Using the spin of an open shell in a 2-RDM bound: 7 electrons in 6 orbitals of Ni(CO)₄⁺ with its C8–O9 bond stretched to 1.30 Å

Ni(CO)₄⁺, square planar at the metal, with its C8–O9 bond stretched from 1.15 to 1.30 Å. We keep 7 electrons in 6 atom-centred combinations of ROHF/6-31G orbitals of the doublet, and freeze the other 76. They are 1 = sp(C8→O9), 2 = sp(O9→C8), 3 = sp(C8), 4 = p(C8), 5 = p(O9), 6 = d(Ni).

H = Σ h_pq E_pq + ½ Σ (pq|rs)(E_pq E_rs − δ_qr E_ps), where E_pq = a_p†a_q + b_p†b_q, and a and b annihilate up and down electrons. Our bounds are for this finite model, defined by these rounded integrals, with h_pq = h_qp, (pq|rs) = (qp|rs) = (rs|pq) and all others zero. Repulsion integrals under 3 were replaced by their mean field. All energies are in millihartree.
h11 = −3602, h22 = −4032, h33 = −3479, h44 = −3260, h55 = −3403, h66 = −2290, h12 = −656, h13 = −103, h16 = 40, h23 = −22, h26 = −38, h36 = −230, h45 = −97
(11|11) = 790, (11|22) = 571, (11|33) = 542, (11|44) = 615, (11|55) = 443, (11|66) = 261, (22|22) = 1091, (22|33) = 341, (22|44) = 411, (22|55) = 810, (22|66) = 188, (33|33) = 666, (33|44) = 570, (33|55) = 289, (33|66) = 364, (44|44) = 623, (44|55) = 347, (44|66) = 303, (55|55) = 815, (55|66) = 172, (66|66) = 946
(12|12) = 18, (13|13) = 38, (14|14) = 67, (15|15) = 5, (23|23) = 10, (25|25) = 82, (34|34) = 90, (36|36) = 9, (45|45) = 4
(11|12) = 43, (11|13) = 29, (11|16) = 13, (11|26) = 3, (11|36) = 20, (22|12) = 14, (22|13) = 38, (22|16) = 11, (22|23) = −66, (22|36) = 11, (22|45) = −5, (33|13) = −54, (33|16) = −7, (33|23) = 35, (33|26) = 3, (33|36) = 32, (33|45) = −12, (44|12) = 16, (44|13) = 9, (44|16) = 4, (44|23) = 14, (44|36) = 19, (44|45) = −5, (55|12) = −4, (55|13) = 31, (55|16) = 7, (55|23) = −46, (55|36) = 8, (55|45) = −11, (66|12) = −6, (66|13) = −45, (66|16) = −5, (66|23) = 21, (66|26) = −6, (66|36) = −37, (66|45) = −13
(12|13) = 9, (12|45) = 5, (13|16) = 6, (13|23) = −12, (13|36) = −6, (13|45) = 4, (14|15) = 10, (14|24) = 4, (14|25) = 19, (14|34) = 45, (15|25) = 5, (15|34) = 7, (24|25) = 3, (24|34) = 5, (25|34) = 10, (25|35) = −6, (34|35) = −5, (34|46) = 3

How cheaply can we narrow the window on the energy E of the lowest doublet, and how much comes from its spin alone? The variational 2-RDM (two-electron reduced density matrix) lower bound, or bootstrap, is a semidefinite program. Its unknowns are the one- and two-body moments (expectation values), and it minimizes ⟨H⟩ under conditions that the true state meets. The moments that it finds, the minimizer, need not be those of any state. They can be taken real, and averaged over spin rotations and the changes of orbitals' signs that leave H unchanged. For an open shell, averaging over rotations makes the program smaller but the bound weaker. We start with the sum rules ⟨N⟩ = 7, ⟨E_pq N⟩ = 7⟨E_pq⟩ and ⟨S²⟩ = ¾, and with ⟨O†O⟩ ≥ 0 for every O that removes two electrons (the P condition), adds two (Q) or moves one (G). Our plan from the start is to take the state with Sz = S in place of the average over rotations. In the first step we compare that with some cheap conditions, and then we set a target for the gap. At each later step we try further conditions, going on to larger ones, up to a limit, if none gains much. We shortlist them by their results, and from that list keep the cheapest that meets the target, or else the cheapest that gains at least nine tenths as much as the best.

For orbital 1, say, α1 = a1†a1, β1 = b1†b1, α1′ = 1 − α1, n1 = E11, m1 = 2 − n1, q1 = n1 − 1, S1 is its spin, and z1 and s1 project on zero and single occupation. A configuration lists the number of electrons in each orbital. The upper bound comes from a trial state, here the lowest doublet eigenvector, at −16212.32. Its main configurations, with their weights rounded down, are 112111 25.3%, 112021 22.4%, 022111 20.9%, 022021 10.3%, 202021 6.7%, 202111 4.1%. Numbers are computed in floating point unless they are called proved. Proved bounds are rounded outwards. Unproved energies and gains can be off by 1 in their last digit, as we round them so that they add up. Working uses the printed numbers, an expectation value given without working uses the unrounded moments, and a 0 may be a small number rounded.

Step 1. P, Q and G give −16220.06, which leaves a gap of 7.74. We show a few of the moments, rounded, in units of 10⁻⁴. We mostly pick ones that differ a lot from the trial state's, or that a test below depends on.
moment | meaning | trial state | minimizer
z3 | sp(C8) empty | 38 | 77
S1·S6 | spin correlation of sp(C8→O9) and d(Ni) | −59 | −189
S2·S5 | spin correlation of sp(O9→C8) and p(O9) | 143 | 223
S3·S6 | spin correlation of sp(C8) and d(Ni) | −26 | −129
S4·S6 | spin correlation of p(C8) and d(Ni) | 41 | 115
E61 | an electron from sp(C8→O9) to d(Ni) | −838 | −999
E63 | an electron from sp(C8) to d(Ni) | 2303 | 2438
Against the trial state, the minimizer changes the terms of H that move no electrons by −5.8. Among the others, it saves most on moving an electron from sp(C8) to d(Ni) (−4.0), then an electron from sp(C8→O9) to d(Ni) (−2.2), then an electron from sp(C8) to sp(C8→O9) (−2.2).

In this step we search separately for inequalities that involve the total spin, and reserve up to two numbered tests for them, even if other kinds of test promise more. To find the other numbered tests, we scan thousands of simple inequalities and equations at the minimizer, and pick a few that it breaks, favouring short ones with a large estimated gain.

(1) Let T = S4 + S5, the spin of p(C8) and p(O9), and R = S − T. They must couple to spin ½, so T·S = ½(S² + T² − R²) is 0 if T² = 0, and otherwise has these ranges: T² = ¾, −¼ to ¾; T² = 2, −½ to 1. So T² − T·S ≥ 0.
⟨T·R⟩ = ⟨S1·S4 + S2·S4 + S3·S4 + S4·S6 + S1·S5 + S2·S5 + S3·S5 + S5·S6⟩ = 223 + (−242) + 53 + 115 + (−254) + 223 + (−42) + 19 = 95
With T·S = T² + T·R, ⟨T² − T·S⟩ = ⟨−T·R⟩ = −95, which is impossible. The trial state gives 28.5. Mixing in 95/123.5 ≈ 77% of the trial state would repair it, so alone it can close at most that much of the gap.

Erdahl's T2 condition is ⟨O†O + OO†⟩ ≥ 0 for any sum O of products of a creator followed by two annihilators. The three-body terms cancel.
(2) This tests the amplitude for moving an electron from sp(C8) to d(Ni) with the T2 operators u = b3†a3a6 and v = b6†a3a6, writing (u,v) for ⟨u†v + vu†⟩.
(u,u) = ⟨α3β3′α6 + α3′β3α6′⟩ = ⟨½ m3 − z3 + ⅔ S3·S6⟩ = ½(797) − 77 + ⅔(−129) = 235.5
(v,v) = ⟨α3α6β6′ + α3′α6′β6⟩ = ⟨½ s6 + ⅔ S3·S6⟩ = ½(9373) + ⅔(−129) = 4600.5
(u,v) = ⟨b6†b3α3′ − b6†b3α6⟩ = ⟨−½ E63n6 + ½ E63m3⟩ = −½(2282) + ½(55) = −1113.5
For O = 4u + v, (O,O) = 16(235.5) + 4600.5 + 8(−1113.5) = −539.5, which is impossible. The trial state gives 230. So alone it can close at most 539.5/769.5 ≈ 70% of the gap.

(3) An odd number of electrons in sp(C8), p(C8), p(O9) and d(Ni) leaves a net spin. With Y = m3 − q4 − q5 − q6 and T = S3 − S4 − S5 + S6, Y + 2Tz is odd, so its square is at least 1, and averaging over rotations gives 3Y² + 4T² ≥ 3.
⟨Y²⟩ = ⟨3 + m3 + 2 z3 − s4 − s5 − s6 − 2 m3q4 − 2 m3q5 − 2 m3q6 + 2 q4q5 + 2 q4q6 + 2 q5q6⟩ = 30000 + 797 + 2(77) − 5571 − 5567 − 9373 − 2(−47) − 2(242) − 2(611) + 2(−4358) + 2(−143) + 2(177) = 180
⟨T²⟩ = ⟨¾ s3 + ¾ s4 + ¾ s5 + ¾ s6 − 2 S3·S4 − 2 S3·S5 + 2 S3·S6 + 2 S4·S5 − 2 S4·S6 − 2 S5·S6⟩ = ¾(642) + ¾(5571) + ¾(5567) + ¾(9373) − 2(53) − 2(−42) + 2(−129) + 2(−4114) − 2(115) − 2(19) ≈ 7089
⟨3Y² + 4T² − 3⟩ = 3(180) + 4(7089) − 30000 = −1104, which is impossible. The trial state gives 359. So alone it can close at most 1104/1463 ≈ 75% of the gap.

T1 is like T2, but for products of three annihilators. Braces limit O to some orbitals. Doublet or quartet limits O to that spin. We can ask that a few orbitals have a positive reduced density matrix, with only the electron numbers and spins that the other orbitals can complete. Its higher moments are new unknowns, shared with any other condition on those orbitals.
A condition's cost is its number of Lagrange multipliers: one for an equation or inequality, and r(r + 1)/2 for each spin block with r rows, which makes 2034 for P, Q and G. Its least eigenvalue is that of its matrix at the current minimizer, in the moments' units, with a row for each distinct product of operators. Its gain is the rise in the bound when we add it and solve again. A density matrix has a row for each allowed state. Higher moments are chosen to make the least eigenvalue as large as possible, even where kept conditions share them.
Instead of averaging over rotations, we can take the member |ψ⟩ of the multiplet with Sz = S. Its up and down moments are then separate unknowns, the sum rules say that N↑ − 4, N↓ − 3 and S₊ = Σ a_p†b_p annihilate it, and each block has one change in Sz instead of one spin.
To search for good orbitals for a type of condition, we estimate the gains of many choices, solve with up to three of the most promising, and list the best. Other candidates may just take the orbitals of a numbered test. In all we solve with 15 conditions, and list 11.
condition | cost | least eigenvalue | gain
(3) alone | 1 | – | 0.16
(2) alone | 1 | – | 0.42
(1) alone | 1 | – | 0.10
(1) for every choice of orbitals | 15 | – | 0.19
(2) for every choice of orbitals | 30 | – | 0.42
quartet T2 on {1,2,3,6} | 300 | −63 | 1.73
density matrices of {1,3,6}, {2,3,6}, {3,4,6} and {3,5,6} | 416 | −2.9 | 1.72
density matrix of {1,2,3,6} | 846 | −1.5 | 3.60
density matrix of {3,4,5,6} | 846 | −4.0 | 1.66
T1 on {1,2,3,4,6} | 875 | −46 | 1.85
P, Q and G for Sz = S | 5772 | – | 3.64
Taking Sz = S gains most in this table, but we put a low cap on the others' cost. Adding all of T1 instead would gain 4.25 at a cost of 2695. As planned, we take Sz = S from now on, and the gap falls to 4.10. We set a target of 1.

Step 2.
moment | meaning | trial state | minimizer
α2 − β2 | spin density of sp(O9→C8) | 140 | 222
α4 − β4 | spin density of p(C8) | 81 | 181
S2·S4 | spin correlation of sp(O9→C8) and p(C8) | −155 | −224
S4·S5 | spin correlation of p(C8) and p(O9) | −4056 | −4106
E13 | an electron from sp(C8) to sp(C8→O9) | 434 | 463

The negative eigenvalues of the whole T1 matrix, over spin orbitals, add up to −579 in those units, with most weight on products of the orbitals 125 (10%), 445 (6%), 244 (5%) and 155 (5%). Those of T2 add up to −3032, led by 4†15 (4%), 4†12 (3%), 5†24 (3%) and 3†12 (2%).

(4) This tests the amplitude for moving two electrons from sp(C8→O9) and sp(O9→C8) to p(C8) and p(O9) with the T2 operators u = a6†b4b5 and v = a6†b1b2.
(u,u) = ⟨β4β5α6′ + β4′β5′α6⟩ = ⟨α6 + β4β5 − β4α6 − β5α6⟩ = 9883 + 29 − 2992 − 6923 = −3, which is already impossible
(v,v) = ⟨β1β2α6′ + β1′β2′α6⟩ = ⟨α6 + β1β2 − β1α6 − β2α6⟩ = 9883 + 14 − 3868 − 6018 = 11
(u,v) = ⟨b4†b5†b2b1⟩ = −5
For O = 2u + v, (O,O) = 4(−3) + 11 + 4(−5) = −21, which is impossible. The trial state gives 27.9. So alone it can close at most 21/48.9 ≈ 43% of the gap.

(5) In a doublet, the spins of sp(C8→O9) and d(Ni) are correlated equally along every axis, since 3 S1z S6z − S1·S6 has spin 2, which can't couple ½ to ½.
⟨3 S1z S6z − S1·S6⟩ = ⟨½ α1α6 − ½ β1α6 − ½ α1β6 + a1†b6†b1a6 + ½ β1β6⟩ = ½(3729) − ½(3868) − ½(254) + 54 + ½(250) = −17.5, which is impossible.

Three sets in braces give the orbitals for each of O's three factors. Spin-resolved P, Q and G count only the part of O|ψ⟩ whose spin equals its Sz = M ≥ 0. With O′ = [S₊, O] and O″ = [S₊, O′], its squared norm is ⟨O†O⟩ − ⟨O′†O′⟩/(2M + 2) + ⟨O″†O″⟩/(2(2M + 2)(2M + 3)). The quadrupole sum rules say that all two-body operators of spin 2 have zero expectation in a doublet.
We solve with 24 conditions, and list 12. From a long list like this one we also drop some at random, but never the best of all.
condition | cost | least eigenvalue | gain
(4) alone | 1 | – | 0.03
quadrupole sum rules | 120 | – | 0.18
T2 on {6}†{1,4}{2,5} | 176 | −5.2 | 0.03
density matrices of {1,2,3} and {3,4,5} | 436 | – | 0.57
T1 on {1,2,3,6} | 620 | −14 | 0.59
T2 on {4,5}†{1,3}{2,6} | 672 | −20 | 0.20
spin-resolved Q | 786 | −11 | 0.13
spin-resolved P | 786 | −14 | 0.04
T1 on {3,4}{4,5}{1,4,5,6} | 812 | −24 | 0.22
density matrices of {1,2,3}, {1,2,6}, {3,4,5} and {4,5,6} | 872 | – | 0.69
T1 on {1,2,3,4,5} | 2660 | −31 | 1.20
spin-resolved G | 3294 | −16 | 0.47
We keep T1 on {1,2,3,4,5}, and the gap falls to 2.90.

Step 3.
moment | meaning | trial state | minimizer
α2 − β2 | spin density of sp(O9→C8) | 140 | 202
α4 − β4 | spin density of p(C8) | 81 | 149
S1·S6 | spin correlation of sp(C8→O9) and d(Ni) | −59 | −94
S2·S6 | spin correlation of sp(O9→C8) and d(Ni) | 62 | 99
E63 | an electron from sp(C8) to d(Ni) | 2303 | 2343

The negative eigenvalues of T1 add up to −227, led by 125 (9%), 134 (6%), 346 (5%) and 123 (5%). Those of T2 add up to −1483, led by 4†12 (2%), 2†12 (2%), 3†12 (2%) and 3†34 (2%).

T2′ extends T2 by letting each of its two squares add its own single annihilators, on any of the same orbitals, to O.
We solve with 13 conditions, and list 10.
condition | cost | least eigenvalue | gain
quadrupole sum rules | 120 | – | 0.10
spin-resolved P | 786 | −2.5 | 0.02
spin-resolved Q | 786 | −8.7 | 0.16
T2 on {1,2,6} | 1422 | −4.8 | 0.03
spin-resolved G | 3294 | −10 | 0.36
T2 on {1,2,4}†{1,4,5}{2,4,5} | 4002 | −5.5 | 0.06
T1 on {2,4,5,6}{2,4,5,6}{1,2,3,4,6} | 4964 | −9.4 | 0.38
all of T1 | 8610 | −14 | 1.13
T2′ on {1,2,3,6} | 9912 | −16 | 0.61
T2′ on {1,2,3,4,5,6}†{2,5}{1,4,5} | 12702 | −11 | 0.64
We keep all of T1, and the gap falls to 1.77.

Step 4.
moment | meaning | trial state | minimizer
α1 − β1 | spin density of sp(C8→O9) | −29 | −55
α2 − β2 | spin density of sp(O9→C8) | 140 | 170
S1·S6 | spin correlation of sp(C8→O9) and d(Ni) | −59 | −77
S2·S6 | spin correlation of sp(O9→C8) and d(Ni) | 62 | 82
E13 | an electron from sp(C8) to sp(C8→O9) | 434 | 456
Against the trial state, the minimizer changes the terms of H that move no electrons by −2.95. Among the others, it saves most on moving an electron from sp(C8) to sp(C8→O9) (−0.76), then an electron from sp(C8) to d(Ni) (−0.40), then two electrons from sp(C8→O9) and sp(C8) to p(C8) (−0.31).

The negative eigenvalues of T2 add up to −493, led by 2†12 (4%), 3†12 (3%), 3†13 (3%) and 1†12 (3%).

(6) In a doublet, the spins of sp(C8) and d(Ni) are correlated equally along every axis, since S3·S6 − 3 S3z S6z has spin 2, which can't couple ½ to ½.
⟨S3·S6 − 3 S3z S6z⟩ = ⟨½ α3′α6 − ½ β3′α6 − ½ α3′β6 − a3†b6†b3a6 + ½ β3′β6⟩ = ½(80) − ½(579) − ½(6) − 27 + ½(554) = −2.5, which is impossible.

condition | cost | least eigenvalue | gain
quadrupole sum rules | 120 | – | 0.10
spin-resolved P | 786 | −0.87 | 0.01
spin-resolved Q | 786 | −2.9 | 0.04
spin-resolved G | 3294 | −3.8 | 0.12
T2 on {1,2,3,6} | 8432 | −4.9 | 0.09
T2 on {1,2,3,4,5}†{1,2,4}{1,2,4,5} | 12060 | −4.0 | 0.09
T2′ on {1,2,3,4,5,6}†{2,5}{1,4,5} | 12702 | −6.4 | 0.43
T2′ on {1,2,3,4,5}†{2,4,5}{1,2,3,4,5} | 27830 | −14 | 0.90
T2 on {1,2,3,4,5}†{1,2,4,5}{1,2,3,4,5} | 31620 | −9.1 | 0.52
We keep T2′ on {1,2,3,4,5}†{2,4,5}{1,2,3,4,5}, and the gap falls to 0.87.

That meets the target. All three spin-resolved conditions and the quadrupole sum rules, in place of our additions, would leave 3.35. Leaving out each addition in turn would lose 0.00, 0.56 and 0.90. So T1 on {1,2,3,4,5}, the costliest that the target can spare, could now be dropped, which would save 2660 and leave a gap of 0.87. For comparison, P, Q and G for Sz = S would leave 1.77 with all of T1 at a cost of 8610, or 0.11 with all of T2′ at a cost of 109632.

For the conditions that we kept, the Lagrange multipliers write H as a constant plus terms with nonnegative expectation values (a sum-of-squares certificate, too long to print). Rounding them and the trial state, checking in exact arithmetic and rounding the result outwards proves −16213.20 ≤ E ≤ −16212.32.
Evaluating the certificate in the trial state shows where the remaining gap is, rounded so as to add up: 0.01 in P, 0.07 in Q, 0.29 in G, 0.25 in all of T1 and 0.25 in T2′ on {1,2,3,4,5}†{2,4,5}{1,2,3,4,5}. The other condition has under 0.01.